Ising network of six spins with a mode that reaches two spins

With Pauli matrices X, Y, Z, and no cut-off on the quanta, whose energy is the unit,
H = h + a†a + gV(a + a†), g = 0.8,
h = 0.25(X₁ + X₂ + X₃ + X₄ + X₅ + X₆) + 0.5(Z₁Z₂ + Z₂Z₃ + Z₂Z₅ + Z₃Z₄ + Z₃Z₅ + Z₃Z₆ + Z₄Z₅ + Z₄Z₆ + Z₅Z₆),
V = Z₂ + Z₅.
Enclose the lowest energy E.

Bounds are rounded outwards (lower ones down, upper ones up). Gaps come from the printed numbers.

h has the lowest level −2.786. With |A|² = A†A, dropping |a + gV|² leaves h − 0.64V² ≥ −4.417, where
V² = 2 + 2Z₂Z₅.
The bound ignores the commutators
C = [h, V] = −0.5i(Y₂ + Y₅),
D = [V, C] = −X₂ − X₅,
C†C = 0.5 + 0.5Y₂Y₅.

Eigenstates have ⟨[H, Va]⟩ = ⟨(C − V)a − gV²⟩ = 0. Adding cg times this and its adjoint turns the square into |a + g(1 − c)V − gcC|², and leaves h − g²[(1 + c²)V² − c(1 − c)D + c²C†C]. Its lowest level, a lower bound on E for any c, is at least −4.412 at c = 0.02, −4.411 at 0.03, −4.411 at 0.05, −4.422 at 0.1 and −4.450 at 0.15 (near the best of eleven values tried, 20 ms in all). For c = 0.05 the operator is
h − 0.6416V² + 0.0304D − 0.0016C†C = −1.284 + 0.25(X₁ + X₃ + X₄ + X₆) + 0.2196(X₂ + X₅) + 0.5(Z₁Z₂ + Z₂Z₃ + Z₃Z₄ + Z₃Z₅ + Z₃Z₆ + Z₄Z₅ + Z₄Z₆ + Z₅Z₆) − 0.0008Y₂Y₅ − 0.7832Z₂Z₅.

The adiabatic bound works with the coordinate q = (a + a†)/2 instead. The zero-point energy of an oscillator of frequency κ gives a†a ≥ (1 − κ²)q² − (1 − κ)/2, and what is left can be minimized at each q. The lowest level of h + 1.6qV is concave in q, so it lies above its chords, and its slope is at most 3.2 in size. At q = 0, ±0.25, …, ±2 it is at least −2.786, −2.865, −3.478, −4.25, −5.038, −5.831, −6.626, −7.423, −8.221. With κ = 0.1 the worst piece is −1.844 − 3.188q + 0.99q² − 0.45, at q ≈ 1.610, so E ≥ −4.861. A finer and wider grid gives −4.861 at κ = 0.1, and a coherent state at q = 1.5625 gives E ≤ −4.383.

Ritz gives −3.093 with 1 quantum, −3.639 with 2, −4.174 with 4 and −4.3813 with 8. From below, E ≥ x if every 64×64 pivot Fₙ = h + n − x − (n + 1)g²VFₙ₊₁⁻¹V is positive, where a completed square shows Fₙ ≥ n/2 for large n. With that and Ritz at 25 quanta, E is in [−4.3870855, −4.3870854] (0.1 s). Relative to the shift from h's level (≈ 1.60) the gaps are 1.9% (square), 1.5% (commutator) and 30% (adiabatic).

uncertified means | h | V² | D | C†C
lowest level at c = 0 | −1.91 | 3.91 | 0.44 | 0.43
at c = 0.05 | −1.90 | 3.93 | 0.38 | 0.43
Ritz state, with ⟨a†a⟩ ≈ 2.5 | −1.85 | 3.98 | 0.20 | 0.50

As g varies, with the lower bounds on the left:
g | square | commutator (c) | adiabatic (κ) | E | coherent state
0.2 | −2.795 | −2.793 (0.2) | −2.836 (0.9) | [−2.790, −2.789] | −2.785
0.4 | −2.854 | −2.838 (0.2) | −3.011 (0.55) | [−2.817, −2.816] | −2.785
0.6 | −3.351 | −3.341 (0.1) | −3.740 (0.15) | [−3.296, −3.295] | −3.281
0.8 | −4.417 | −4.411 (0.05) | −4.861 (0.1) | [−4.388, −4.387] | −4.383
1.2 | −7.586 | −7.583 (0.02) | −8.062 (0.05) | [−7.573, −7.572] | −7.571
1.6 | −12.055 | −12.054 (0.01) | −12.548 (0) | [−12.048, −12.047] | −12.044